Sturm sequences for a spin-1 condensate of 15 atoms

Three boson modes hold 15 atoms with n₊ = n₋, and H = Un₀n₊ + δn₊ + g(a₊†a₋†a₀² + h.c.). Enclose the two lowest levels E₀ and E₁ for
  (a) U = −1, δ = 4, g = 1
  (b) U = −1, δ = 2, g = 3
  (c) U = 1, δ = −6, g = 1
  (d) U = 2, δ = 4, g = 1

Bounds are rounded outwards (lower ones down, upper ones up), and square roots are rounded up. Percentages come from the rounded numbers as printed, and are rounded up.

(a) In the states with n₊ = k, for k = 0 to 7, H is tridiagonal, and the squared element from k to k + 1 is cₖ = g²(k + 1)²(15 − 2k)(14 − 2k). The diagonal is d = (0, −9, −14, −15, −12, −5, 6, 21), and c = (210, 624, 990, 1152, 1050, 720, 294). With √c ≤ (14.5, 25, 31.5, 34, 32.5, 26.9, 17.2), Gershgorin gives E₀ ≥ −80.5. Gaussian elimination writes H − E as a sum of squares, weighted by the pivots q₀ = d₀ − E and qₖ₊₁ = dₖ₊₁ − E − cₖ/qₖ. By Sylvester's law of inertia, as many are negative as there are levels below E. They are exact fractions, shown rounded:
E | pivots (rounded) | levels below E
−68.7 | 68.70, 56.64, 43.68, 31.04, 19.58, 10.08, 3.29, 0.28 | 0
−68.6 | 68.60, 56.54, 43.56, 30.87, 19.29, 9.16, −3.99, 163.19 | 1
−43.8 | 43.80, 30.01, 9.00, −81.15, 46.00, 15.97, 4.72, 2.51 | 1
−43.7 | 43.70, 29.89, 8.83, −83.46, 45.50, 15.62, 3.62, −16.55 | 2
So −68.7 < E₀ < −68.6 and −43.8 < E₁ < −43.7. E₁ − E₀ is 24.9 to within 0.5%.

(b) The diagonal is d = (0, −11, −18, −21, −20, −15, −6, 7), and c = (1890, 5616, 8910, 10368, 9450, 6480, 2646). With √c ≤ (43.5, 75, 94.4, 101.9, 97.3, 80.5, 51.5), Gershgorin gives E₀ ≥ −219.2.
E | pivots (rounded) | levels below E
−190 | 190.00, 169.05, 138.78, 104.80, 71.07, 42.03, 29.81, 108.23 | 0
−189 | 189.00, 168.00, 137.57, 103.23, 68.57, 36.18, 3.89, −483.36 | 1
−124 | 124.00, 97.76, 48.55, −80.51, 232.77, 68.40, 23.27, 17.27 | 1
−123 | 123.00, 96.63, 46.88, −88.04, 220.76, 65.19, 17.60, −20.31 | 2
So −190 < E₀ < −189 and −124 < E₁ < −123. E₁ − E₀ is 66 to within 1.6%.

(c) The diagonal is d = (0, 7, 10, 9, 4, −5, −18, −35), and c = (210, 624, 990, 1152, 1050, 720, 294). With √c ≤ (14.5, 25, 31.5, 34, 32.5, 26.9, 17.2), Gershgorin gives E₀ ≥ −64.4.
E | pivots (rounded) | levels below E
−58.2 | 58.20, 61.59, 58.07, 50.15, 39.23, 26.43, 12.96, 0.52 | 0
−58.1 | 58.10, 61.49, 57.95, 50.02, 39.07, 26.22, 12.64, −0.15 | 1
−44 | 44.00, 46.23, 40.50, 28.56, 7.66, −98.10, 33.34, 0.18 | 1
−43.9 | 43.90, 46.12, 40.37, 28.38, 7.30, −104.88, 32.76, −0.07 | 2
So −58.2 < E₀ < −58.1 and −44 < E₁ < −43.9. E₁ − E₀ is 14.2 to within 0.8%.

(d) The diagonal is d = (0, 30, 52, 66, 72, 70, 60, 42), and c = (210, 624, 990, 1152, 1050, 720, 294). With √c ≤ (14.5, 25, 31.5, 34, 32.5, 26.9, 17.2), Gershgorin gives E₀ ≥ −14.5.
E | pivots (rounded) | levels below E
−8.7 | 8.70, 14.56, 17.85, 19.23, 20.81, 28.24, 43.20, 43.89 | 0
−8.6 | 8.60, 14.18, 16.60, 14.96, 3.58, −214.87, 71.95, 46.51 | 1
7.5 | −7.50, 50.50, 32.14, 27.70, 22.91, 16.67, 9.32, 2.95 | 1
7.6 | −7.60, 50.03, 31.93, 27.39, 22.34, 15.41, 5.68, −17.41 | 2
So −8.7 < E₀ < −8.6 and 7.5 < E₁ < 7.6. E₁ − E₀ is 16.2 to within 0.7%.